A sum of squares for free fermions on a graph of six sites and eleven bonds

The c are fermion operators, and n = c†c. There are N particles. Enclose the lowest eigenvalue E₀ of
  (a) H = −n₁ − 2n₂ − 2n₃ − (2c†₁c₂ + 2c†₁c₃ + c†₂c₄ + 3c†₂c₅ + c†₂c₆ + c†₃c₄ + c†₃c₅ + 3c†₃c₆ + c†₄c₅ + c†₄c₆ + c†₅c₆ + h.c.); N = 4
  (b) H = 2n₁ − (c†₁c₂ + c†₁c₃ + c†₂c₄ + c†₂c₅ + c†₂c₆ + c†₃c₄ + c†₃c₅ + c†₃c₆ + c†₄c₅ + c†₄c₆ + c†₅c₆ + h.c.); N = 4

Bounds are rounded outwards (lower ones down, upper ones up). Unless stated otherwise, percentages come from the rounded numbers as printed.

(a) The aim is to write the energy as a constant plus squares A†A, whose means cannot be negative. H is unchanged by complex conjugation and the site permutation (2 3)(5 6). Average the ground state over the group that these generate, and write ≃ between operators that then have equal means. Then H ≃ −n₁ − 4n₂ − 8c†₁c₂ − 4c†₂c₄ − 12c†₂c₅ − 4c†₂c₆ − 4c†₄c₅ − 2c†₅c₆. Take
  A₁ = 4c₁ − 3c₂ − 8c₃ + 8c₆
    A₁†A₁ = 16n₁ + 9n₂ + 64n₃ + 64n₆ − (12c†₁c₂ + 32c†₁c₃ − 32c†₁c₆ − 24c†₂c₃ + 24c†₂c₆ + 64c†₃c₆ + h.c.) ≃ 16n₁ + 73n₂ + 64n₅ − 88c†₁c₂ + 64c†₁c₅ + 48c†₂c₃ − 128c†₂c₅ − 48c†₂c₆
  A₂ = 5c†₁ + 9c†₂ + c†₄ + 4c†₅
    A₂†A₂ = 123 − 25n₁ − 81n₂ − n₄ − 16n₅ − (45c†₁c₂ + 5c†₁c₄ + 20c†₁c₅ + 9c†₂c₄ + 36c†₂c₅ + 4c†₄c₅ + h.c.) ≃ 123 − 25n₁ − 81n₂ − n₄ − 16n₅ − 90c†₁c₂ − 10c†₁c₄ − 40c†₁c₅ − 18c†₂c₄ − 72c†₂c₅ − 8c†₄c₅
  A₃ = 4c†₁ − 6c†₂ − 8c†₃ − 8c†₄ − 9c†₅ − 10c†₆
    A₃†A₃ = 361 − 16n₁ − 36n₂ − 64n₃ − 64n₄ − 81n₅ − 100n₆ + (24c†₁c₂ + 32c†₁c₃ + 32c†₁c₄ + 36c†₁c₅ + 40c†₁c₆ − 48c†₂c₃ − 48c†₂c₄ − 54c†₂c₅ − 60c†₂c₆ − 64c†₃c₄ − 72c†₃c₅ − 80c†₃c₆ − 72c†₄c₅ − 80c†₄c₆ − 90c†₅c₆ + h.c.) ≃ 361 − 16n₁ − 100n₂ − 64n₄ − 181n₅ + 112c†₁c₂ + 64c†₁c₄ + 152c†₁c₅ − 96c†₂c₃ − 224c†₂c₄ − 268c†₂c₅ − 264c†₂c₆ − 304c†₄c₅ − 180c†₅c₆
  (Σn − 4) ≃ −4 + n₁ + 2n₂ + n₄ + 2n₅, whose mean is 0
Let W = 2A₁†A₁ + 7A₂†A₂ + A₃†A₃ + 82(Σn − 4), and compare it with the energy term by term:
operator | coefficient in W | in 90H
c†₁c₂ | 2·(−88) + 7·(−90) + 112 = −694 | −720
c†₂c₄ | 7·(−18) − 224 = −350 | −360
c†₂c₅ | 2·(−128) + 7·(−72) − 268 = −1028 | −1080
c†₂c₆ | 2·(−48) − 264 = −360 | −360
c†₄c₅ | 7·(−8) − 304 = −360 | −360
c†₅c₆ | −180 | −180
n₁ | 2·16 + 7·(−25) − 16 + 82 = −77 | −90
n₂ | 2·73 + 7·(−81) − 100 + 82·2 = −357 | −360
c†₁c₅ | 2·64 + 7·(−40) + 152 = 0 | 0
c†₂c₃ | 2·48 − 96 = 0 | 0
n₅ | 2·64 + 7·(−16) − 181 + 82·2 = −1 | 0
c†₁c₄ | 7·(−10) + 64 = −6 | 0
n₄ | 7·(−1) − 64 + 82 = 11 | 0
1 | 7·123 + 361 + 82·(−4) = 894 | 0
So 90H ≃ W − 894 − 13n₁ − 3n₂ − 11n₄ + n₅ − 26c†₁c₂ + 6c†₁c₄ − 10c†₂c₄ − 52c†₂c₅. As ⟨W⟩ ≥ 0 and products of n's have means in [0, 1] and the other terms in [−½, ½], E₀ ≥ (−894 − 13 − 3 − 11 − 13 − 3 − 5 − 26)/90 = −484/45 ≥ −10.7556.

For an upper bound, take the state (unnormalized; a ket lists its sites' occupations, and its own creation operators stand in the order of those sites):
  4|111100⟩ − |110110⟩ − 3|110101⟩ + 3|101110⟩ + |101101⟩ + 2|100111⟩ + 2|011110⟩ + 2|011101⟩ + |010111⟩ + |001111⟩ on sites 1, 2, 3, 4, 5 and 6, with ⟨c†₁c₂⟩ = ⟨c†₁c₃⟩ = ⟨c†₅c₆⟩ = 1/5, ⟨c†₂c₄⟩ = ⟨c†₂c₆⟩ = ⟨c†₃c₄⟩ = ⟨c†₃c₅⟩ = ⟨c†₄c₅⟩ = ⟨c†₄c₆⟩ = 0, ⟨c†₂c₅⟩ = ⟨c†₃c₆⟩ = 2/5, ⟨n₁⟩ = 4/5, ⟨n₂⟩ = ⟨n₃⟩ = 7/10
This gives −10·(1/5) − 12·(2/5) = −34/5 from the hopping and −4/5 − 4·(7/10) = −18/5 from the site terms. So ⟨H⟩ = −52/5 = −10.4.

Hence −10.7556 ≤ E₀ ≤ −10.4, a gap of 5.2% of the energy that the trial state gains by hopping (6.8). Numerically (uncertified) E₀ ≈ −10.4272, so the lower bound has 92% of the slack. Of the unrounded lower bound's slack in the ground state, in shares rounded to add up, the squares in turn hold 11%, 6%, under 1%, and the leftover terms 83%.

(b) H is unchanged by complex conjugation and the site permutations (4 5 6), (2 3) and (4 5). Average the ground state over the group that these generate, and write ≃ between operators that then have equal means. Then H ≃ 2n₁ − 4c†₁c₂ − 12c†₂c₄ − 6c†₄c₅. Take
  A₁ = 6c₁ − 3c₂ − 3c₃ + c₄ + 2c₅ + c₆
    A₁†A₁ = 36n₁ + 9n₂ + 9n₃ + n₄ + 4n₅ + n₆ − (18c†₁c₂ + 18c†₁c₃ − 6c†₁c₄ − 12c†₁c₅ − 6c†₁c₆ − 9c†₂c₃ + 3c†₂c₄ + 6c†₂c₅ + 3c†₂c₆ + 3c†₃c₄ + 6c†₃c₅ + 3c†₃c₆ − 2c†₄c₅ − c†₄c₆ − 2c†₅c₆ + h.c.) ≃ 36n₁ + 18n₂ + 6n₄ − 72c†₁c₂ + 48c†₁c₄ + 18c†₂c₃ − 48c†₂c₄ + 10c†₄c₅
  A₂ = 2c†₁ + 11c†₂ + 2c†₃ + 8c†₄ + 8c†₅ + 8c†₆
    A₂†A₂ = 321 − 4n₁ − 121n₂ − 4n₃ − 64n₄ − 64n₅ − 64n₆ − (22c†₁c₂ + 4c†₁c₃ + 16c†₁c₄ + 16c†₁c₅ + 16c†₁c₆ + 22c†₂c₃ + 88c†₂c₄ + 88c†₂c₅ + 88c†₂c₆ + 16c†₃c₄ + 16c†₃c₅ + 16c†₃c₆ + 64c†₄c₅ + 64c†₄c₆ + 64c†₅c₆ + h.c.) ≃ 321 − 4n₁ − 125n₂ − 192n₄ − 52c†₁c₂ − 96c†₁c₄ − 44c†₂c₃ − 624c†₂c₄ − 384c†₄c₅
  A₃ = c†₁ + 2c†₂
    A₃†A₃ = 5 − n₁ − 4n₂ − (2c†₁c₂ + h.c.) ≃ 5 − n₁ − 4n₂ − 4c†₁c₂
  (Σn − 4) ≃ −4 + n₁ + 2n₂ + 3n₄, whose mean is 0
Let W = 2A₁†A₁ + A₂†A₂ + 8A₃†A₃ + 60(Σn − 4):
operator | in W | in 60H
c†₁c₂ | 2·(−72) − 52 + 8·(−4) = −228 | −240
c†₂c₄ | 2·(−48) − 624 = −720 | −720
c†₄c₅ | 2·10 − 384 = −364 | −360
n₁ | 2·36 − 4 + 8·(−1) + 60 = 120 | 120
c†₁c₄ | 2·48 − 96 = 0 | 0
n₂ | 2·18 − 125 + 8·(−4) + 60·2 = −1 | 0
c†₂c₃ | 2·18 − 44 = −8 | 0
n₄ | 2·6 − 192 + 60·3 = 0 | 0
1 | 321 + 8·5 + 60·(−4) = 121 | 0
So 60H ≃ W − 121 + n₂ − 12c†₁c₂ + 8c†₂c₃ + 4c†₄c₅. Thus E₀ ≥ (−121 − 6 − 4 − 2)/60 = −133/60 ≥ −2.2167.

For an upper bound, take the state:
  3|111100⟩ − 2|111010⟩ − |111001⟩ − 4|110110⟩ − 3|110101⟩ + |110011⟩ + 4|101110⟩ + 3|101101⟩ − |101011⟩ + 7|011110⟩ + 5|011101⟩ − 2|011011⟩ on sites 1, 2, 3, 4, 5 and 6, with ⟨c†₁c₂⟩ = ⟨c†₁c₃⟩ = 5/16, ⟨c†₂c₄⟩ = ⟨c†₂c₅⟩ = ⟨c†₂c₆⟩ = ⟨c†₃c₄⟩ = ⟨c†₃c₅⟩ = ⟨c†₃c₆⟩ = 11/144, ⟨c†₄c₅⟩ = −11/72, ⟨c†₄c₆⟩ = 19/144, ⟨c†₅c₆⟩ = 61/144, ⟨n₁⟩ = 11/24
This gives −4·(5/16) − 12·(11/144) − 2·(−11/72) − 2·(19/144) − 2·(61/144) = −107/36 from the hopping and 2·(11/24) = 11/12 from the site terms. So ⟨H⟩ = −37/18 ≤ −2.0555.

Hence −2.2167 ≤ E₀ ≤ −2.0555, a gap of 5.4% of the energy that the trial state gains by hopping (2.972). Numerically E₀ ≈ −2.0642, so the lower bound has 95% of the slack. The squares hold 9%, under 1%, under 1%, and the leftover terms 91%.